Building the Kantorovich potential of four electrons on 13 sites of a honeycomb lattice

A finite lattice model has four electrons, at most one per site. Along two unit vectors at 60°, the sites are A (3,0), B (3,1), C (4,1), D (1,2), E (2,2), F (4,2), G (5,2), H (0,3), J (2,3), K (3,3), L (0,4), M (1,4), P (1,5):

     A
      B C
   D E   F G
  H   J K
   L M
      P

The softened Coulomb pair energy 240/(r + 1) is rounded to w = 120, 88, 80, 66, 60, 54, 52, 48, 45, 43 at squared distances r² = 1, 3, 4, 7, 9, 12, 13, 16, 19, 21. The mean occupations are ρ = A 0.4, B 0.15, C 0.15, D 0.4, E 0.15, F 0.45, G 0.45, H 0.4, J 0.2, K 0.45, L 0.15, M 0.2, P 0.45. A plan is a mixture of configurations (lists of occupied sites) with these means, and V is the least mean repulsion of any plan. No quantum state with these occupations has less.

The pair energies are
    B   C  D   E   F   G   H   J   K   L   M   P
A 120  88 80  88  66  54  60  66  60  52  54  45
B     120 88 120  88  66  66  88  80  60  66  54
C         66  88 120  88  54  80  88  52  60  52
D            120  60  48 120  88  66  88  80  60
E                 80  60  88 120  88  80  88  66
F                    120  52  88 120  54  66  60
G                         43  66  88  45  54  52
H                             80  60 120  88  66
J                                120  88 120  88
K                                     66  88  80
L                                        120  88
M                                            120

Given any potential u on the sites, call a configuration's repulsion minus its sum of u its net energy. If c is the lowest of the 715 net energies, averaging gives V ≥ c + Σ u_i ρ_i. Start from the potential of ρ less the one unit of charge nearest the site (its own first), rounded: u = A 177, B 218, C 213, D 203, E 237, F 222, G 175, H 184, J 241, K 228, L 194, M 215, P 181. The lowest is AFJL, with c = 414 − 177 − 222 − 241 − 194 = −420, so V ≥ −420 + 808.8 = 388.8.

If every lowest configuration has at most k electrons in a set S, but ρ(S) > k, raising u on S by δ gains δ(ρ(S) − k), until a fuller configuration ties. Each step scans many sets for an S with a large gain. It lists the configurations that are lowest, then one that ties with them soonest and its present net energy.
1. S = ADEGHKM has ρ = 2.45 but gets 1 from AFJL. AFHM has 3 there, at 386 − 177 − 222 − 184 − 215 = −412, so δ = 8/2 = 4. Now u = (181, 218, 213, 207, 241, 222, 179, 188, 241, 232, 194, 219, 181), c = −424, V ≥ 394.6.
2. S = FGJKMP has ρ = 2.2 but gets 2 from AFHM, AFJL, AGJL. AGKM has 3 there, at 398 − 181 − 179 − 232 − 219 = −413, so δ = 11. Now u = (181, 218, 213, 207, 241, 233, 190, 188, 252, 243, 194, 230, 192), c = −446, V ≥ 396.8.
3. S = CEFGHJK has ρ = 2.25 but gets 2 from AFHM, AFJL, AGJL, AGKM, DGKM. AFHJ has 3 there, at 412 − 181 − 233 − 188 − 252 = −442, so δ = 4. Now u = (181, 218, 217, 207, 245, 237, 194, 192, 256, 247, 194, 230, 192), c = −454, V ≥ 397.8.
4. S = ABCDP has ρ = 1.55 but gets 1 from AFHJ, AFHM, AFJL, AGHJ, AGJL, AGKM, DGKM, EFHP. AFHP has 2 there, at 349 − 181 − 237 − 192 − 192 = −453, so δ = 1. Now u = (182, 219, 218, 208, 245, 237, 194, 192, 256, 247, 194, 230, 193), c = −455, V ≥ 398.35.
5. S = ABCDEFGHKL has ρ = 3.15 but gets at most 3 from AFHJ, AFHM, AFHP, AFJL, AFJP, AGHJ, AGJL, AGKM, BFHP, CDKM, DGKM, EFHP. EGKL has 4 there, at 427 − 245 − 194 − 247 − 194 = −453, so δ = 2. Now u = (184, 221, 220, 210, 247, 239, 196, 194, 256, 249, 196, 230, 193), c = −461, V ≥ 398.65.
6. S = ABCDEFGJKP has ρ = 3.25 but gets at most 3 from AFHJ, AFHM, AFHP, AFJL, AGHJ, AGJL, AGKM, BFHP, CDKM, DGKM, EFHP, EGKL. CDKP has 4 there, at 412 − 220 − 210 − 249 − 193 = −460, so δ = 1. Now u = (185, 222, 221, 211, 248, 240, 197, 194, 257, 250, 196, 230, 194), c = −464, V ≥ 398.9.
7. S = ABDE has ρ = 1.1 but gets 1 from AFHJ, AFHP, AFJL, AGHJ, AGJL, AGKM, BFHP, CDKM, CDKP, DGKM, EFHP, EGKL. AEFP has 2 there, at 405 − 185 − 248 − 240 − 194 = −462, so δ = 2. Now u = (187, 224, 221, 213, 250, 240, 197, 194, 257, 250, 196, 230, 194), c = −466, V ≥ 399.1.
8. S = CFG has ρ = 1.05 but gets 1 from AEFP, AEGM, AFHJ, AFHP, AFJL, AGHJ, AGJL, AGKM, BFHP, CDKM, CDKP, DGKM, EFHP, EGKL. CDGM has 2 there, at 396 − 221 − 213 − 197 − 230 = −465, so δ = 1. Now u = (187, 224, 222, 213, 250, 241, 198, 194, 257, 250, 196, 230, 194), c = −467, V ≥ 399.15.

No set is short now, yet the lowest configurations still can't be mixed into ρ. Maximizing over all potentials at once, a linear program, gives u = (187, 224, 225, 215, 249, 250, 207, 193, 257, 253, 193, 224, 194), c = −475 and V ≥ 399.65. Its lowest configurations do yield a plan, which attains that bound:
probability | configuration | repulsion | sum of u
0.15 | AFHJ | 66 + 60 + 66 + 52 + 88 + 80 = 412 | 887
0.15 | BFHP | 88 + 66 + 54 + 52 + 60 + 66 = 386 | 861
0.15 | DGKM | 48 + 66 + 80 + 88 + 54 + 88 = 424 | 899
0.1 | CDKP | 66 + 88 + 52 + 66 + 60 + 80 = 412 | 887
0.1 | EGKL | 60 + 88 + 80 + 88 + 45 + 66 = 427 | 902
0.05 | ADFP | 80 + 66 + 45 + 60 + 60 + 60 = 371 | 846
0.05 | AEFP | 88 + 66 + 45 + 80 + 66 + 60 = 405 | 880
0.05 | AFHP | 66 + 60 + 45 + 52 + 60 + 66 = 349 | 824
0.05 | AGHJ | 54 + 60 + 66 + 43 + 66 + 80 = 369 | 844
0.05 | AGKL | 54 + 60 + 52 + 88 + 45 + 66 = 365 | 840
0.05 | CDGM | 66 + 88 + 60 + 48 + 80 + 54 = 396 | 871
0.05 | DGKP | 48 + 66 + 60 + 88 + 52 + 80 = 394 | 869
Hence V = 0.15·412 + 0.15·386 + 0.15·424 + 0.1·412 + 0.1·427 + 0.05·371 + 0.05·405 + 0.05·349 + 0.05·369 + 0.05·365 + 0.05·396 + 0.05·394 = 399.65, which is 148.16 below the mean field, Σ_{i<j} w_ij ρ_i ρ_j ≈ 547.81. Relative to that 148.16, the gap was 7.3% initially, 1.9% after step 2, 0.88% after step 4, 0.51% after step 6 and 0.34% after step 8.

A state with this density exceeds V by its mean net energy above c. The next configurations are AGJP (1 above), BGHK (1 above), EFHP (1 above), AFJL (2 above), AGJL (2 above) and AGKM (2 above), which ties with one other. So any state with this density, quantum or classical, whose repulsion is at most 399.75 has at least 90% of its probability on the 16 lowest ones.